The head of the 1 ← 0 band of ¹³C¹⁹F⁻

For the ³Σ⁻ state of ¹³C¹⁹F⁻, with electron spin ignored, let ρ = r/(1.458 Å) > 0 be the scaled bond length and z = 1 − 1/ρ. At rotational quantum number J, in cm⁻¹,

H_J = 1.027(−d²/dρ² + J(J + 1)/ρ²) + V, V = 140800z² − 173000z³ + 18000z⁴ − 6000z⁵ + 940000z⁶.

The constant B = 1.027 belongs to the reduced mass 7.7197 u. V was fitted to CCSD(T)/def2-TZVPPD energies from 1.24 to 1.89 Å (rms error 3 cm⁻¹ about its unrounded minimum) and made to keep a single well outside that range; the rounded numbers define H_J.

Its eigenvalues are E(v, J), v = 0, 1, …. The R branch has lines R(J) = E(1, J + 1) − E(0, J). Find a J at which they stop rising and turn back, and prove it. All claims are about this model, not about experiment.

Bounds, including derived ones, are rounded outwards (lower ones down, upper ones up). Widths come from the rounded bounds, not all of which are printed.

An uncertified grid solution has rotational constants B₀ = 1.01772 and B₁ = 0.99931. With m = J + 1 the lines are then near 741.70 + 2.01703m − 0.01841m², highest at J ≈ 53.8. The centrifugal term −4Dm³, with D = 1.027²/140800 = 7.49×10⁻⁶, moves this to 47.9, and the grid's own lines peak at J = 48. A proof needs opposite signs for

R(48) − R(47) = E(1, 49) − E(1, 48) − E(0, 48) + E(0, 47),
R(49) − R(48) = E(1, 50) − E(1, 49) − E(0, 49) + E(0, 48).

Upper bounds alone decide neither. Sharp lower bounds up to v = 1 need a rough one on v = 2. Sturm's theorem gives V ≥ 93000(z + 0.006)² − 11 on z < 1. This Kratzer potential has the exact levels 93000·1.006²·(1 − g/n²) − 11, with g = 93000/1.027 = 90555.0146 and n = v + ½ + √(g + (J + ½)²). Hence E(2, 47) ≥ 3765.8 (n = 307.149413), E(2, 48) ≥ 3858.4 (n = 307.306930), E(2, 49) ≥ 3952.7 (n = 307.467645) and E(2, 50) ≥ 4048.8 (n = 307.631553).

At J = 49, the 2 functions ρ^(358.3 + k) exp(−348ρ), k = 0, 1, have Ritz values θ = 2826.71, 3523.94, rounded up. The residuals (H − θᵢ)φᵢ of the Ritz vectors have the Gram matrix

G ≈ [454.7, −262.3; −262.3, 1629].

The distances to 3952.7 are d = 1126, 428.8. Lehmann's lower bounds are the eigenvalues of the matrix form of Temple's formula,

θᵢδᵢⱼ − Gᵢⱼ/√(dᵢdⱼ) ≈ [2826.30, 0.38; 0.38, 3520.13],

namely E(0, 49) ≥ 2826.30 and E(1, 49) ≥ 3520.13.

The table's first two rows take their upper bounds from ρ^358.3 to ρ^359.3, times exp(−348ρ), and each later row adds one power at either end. Widths of enclosures are relative to 2B = 2.054, the spacing of lines near the band's origin. Bounds that are not printed are kept to 7 decimals. Lehmann's times leave out optimizing the Kratzer potential and the exponents.

lower bounds | width of E(0, 49) | width of E(1, 49) | R(48) − R(47) | R(49) − R(48) | time
Kratzer | 2840% | 7810% | [−220, 220] | [−219, 219] | 200 ms
Lehmann, 2 functions | 20% | 185% | [−4.4, 4.4] | [−4.4, 4.4] | 20 ms
Lehmann, 4 functions | 0.68% | 176% | [−3.7, 3.8] | [−3.7, 3.7] | 20 ms
Lehmann, 6 functions | 0.034% | 0.55% | [0.012, 0.038] | [−0.033, −0.009] | 30 ms
Lehmann, 8 functions | 0.00010% | 0.0091% | [0.02407, 0.02440] | [−0.02139, −0.02092] | 30 ms
Lehmann, 10 functions | 4.9×10⁻⁶% | 0.00083% | [0.024243, 0.024278] | [−0.021134, −0.021099] | 30 ms

Both signs are first decided with 6 functions. The last row gives

J | E(0, J) | E(1, J + 1) | R(J)
47 | [2635.9308036, 2635.9308037] | [3428.781382, 3428.781399] | [792.8505783, 792.8505954]
48 | [2730.2999858, 2730.2999859] | [3523.174825, 3523.174842] | [792.8748391, 792.8748562]
49 | [2826.4909677, 2826.4909678] | [3619.344690, 3619.344707] | [792.8537222, 792.8537393]

So the R branch of ¹³C¹⁹F⁻ turns back at J = 48, about 51.2 cm⁻¹ above the band's origin. The rigid estimate 53.8 is 6 lines too late, and the corrected one, 47.9, names the right line.

Gaps and ratios use the printed bounds unless stated. Intermediate decimals and uncertified values are each rounded from full precision.